A ground-state bootstrap for the J₁–J₂ XX chain

Each site n ∈ ℤ has a spin ½, with Pauli matrices Xₙ, Yₙ, Zₙ, and

H = Σₙ [XₙXₙ₊₁ + YₙYₙ₊₁ + XₙXₙ₊₂ + YₙYₙ₊₂].

Without a trial state, bound ⟨XₙXₙ₊₁⟩ and the energy per site, e, in every translation-invariant ground state.

Bounds are rounded outwards (lower ones down, upper ones up). Widths and percentages come from the printed bounds.

A ground state is stationary and no local operator A can lower its energy, so ⟨[H, A]⟩ = 0 and ⟨A†[H, A]⟩ ≥ 0. Here

[H, Xₙ] = 2i(−Yₙ₋₁Zₙ − ZₙYₙ₊₁ − Yₙ₋₂Zₙ − ZₙYₙ₊₂),
[H, Yₙ] = 2i(Xₙ₋₁Zₙ + ZₙXₙ₊₁ + Xₙ₋₂Zₙ + ZₙXₙ₊₂),
[H, Zₙ] = 2i(−Xₙ₋₁Yₙ + Yₙ₋₁Xₙ + XₙYₙ₊₁ − YₙXₙ₊₁ − Xₙ₋₂Yₙ + Yₙ₋₂Xₙ + XₙYₙ₊₂ − YₙXₙ₊₂).

A semidefinite program over locally translation-invariant density matrices on four spins gives only ⟨XₙXₙ₊₁⟩ ≥ −1. Each line adds one equation, or the real part of one inequality, rescaled and with its strings translated to the origin. It was picked for its gain and brevity, from up to 12 violated ones tried at that step. Its value at the previous optimum and the program's new bound follow. Any last steps that gained almost nothing are left out.
- A = 2Y₁Y₂ + Z₁Z₂: ⟨X₁X₂ + Y₁Y₂ + 6X₁X₃ + 2Y₁Y₃ − 4X₁X₄⟩ ≤ 0 (was 9.00), and now ⟨XₙXₙ₊₁⟩ ≥ −0.629.

Starting afresh from ⟨XₙXₙ₊₁⟩ ≤ 1:
- A = 3Y₁ − iZ₁X₂: ⟨13X₁X₂ + Y₁Y₂ + 13X₁X₃ + 2Y₁Y₃ + 3X₁X₄⟩ ≤ −3 (was 29.00), and now ⟨XₙXₙ₊₁⟩ ≤ 0.341.
- A = 2Y₁Y₂ + Z₁Z₂: ⟨X₁X₂ + Y₁Y₂ + 6X₁X₃ + 2Y₁Y₃ − 4X₁X₄⟩ ≤ 0 (was 1.49), and now ⟨XₙXₙ₊₁⟩ ≤ 0.335.
- A = Y₁ − Y₂: ⟨2X₁X₂ + Z₁Z₂ + 2X₁X₃⟩ ≤ 0 (was 0.34), and now ⟨XₙXₙ₊₁⟩ ≤ 0.327.

Starting afresh from e ≤ 2.733:
- A = Z₁ − Z₂ + 2iY₁X₂: ⟨9X₁X₂ + 9Y₁Y₂ − 4Z₁Z₂ + 8X₁X₃ + 8Y₁Y₃ + 2X₁X₄ + 2Y₁Y₄⟩ ≤ −4 (was 26.17), and now e ≤ 0.094.
- A = X₁X₂ + Y₁Y₂ + Z₁Z₂: ⟨X₁X₃ + Y₁Y₃ − X₁X₄ − Y₁Y₄⟩ ≤ 0 (was 2.18), and now e ≤ 0.001.
- A = Y₁ − Y₂ − iZ₁X₂: ⟨4X₁X₂ + Z₁Z₂ + 4X₁X₃ + 2Y₁Y₃ + X₁X₄⟩ ≤ −1 (was 1.00), and now e ≤ −0.063.

The state may be averaged over complex conjugation and over the Pauli strings that commute with H, which settles many equations. With the remaining ones that fit the window (for single strings A within it), and the inequalities of all A on k adjacent spins, the bounds are as follows. Widths are those of e, relative to the estimate |e| ≈ 1.36165 from the trial state below.

spins | k | equations | ⟨XₙXₙ₊₁⟩ | e | width / |e| | time
3 | 1 | 0 | −1 to 0.334 | −2.001 to 0.001 | 147% | 0.07 s
4 | 2 | 0 | −0.617 to 0.312 | −2.001 to −0.418 | 116% | 0.08 s
5 | 3 | 6 | −0.558 to 0.193 | −1.500 to −0.583 | 67% | 0.3 s
6 | 4 | 18 | −0.436 to 0.090 | −1.4795 to −0.884 | 44% | 6 s

A matrix-product state of bond dimension 32 has ⟨XₙXₙ₊₁⟩ = −0.1277 and proves e ≤ −1.36165. On six spins:

conditions | ⟨XₙXₙ₊₁⟩
equations only | −0.775 to 0.930
equations, k = 1 | −0.775 to 0.334
equations, k = 2 | −0.561 to 0.283
equations, k = 3 | −0.526 to 0.151
equations, k = 4 | −0.436 to 0.090
e ≤ −1.36165 only | −0.310 to 0.061
equations, k = 4, e ≤ −1.36165 | −0.300 to 0.028

The interval from commutators, of width 0.526, is 1.4 times wider than the one from the trial energy, of width 0.371. On six spins positivity alone gives e ≥ −1.4879, and commutators raise that to −1.4795, closing about 7% of its gap to −1.36165. Without a trial state, the best bounds are −0.436 ≤ ⟨XₙXₙ₊₁⟩ ≤ 0.090 and −1.4795 ≤ e ≤ −0.884. They come from the first table's row for six spins. The programs' certificates are not printed.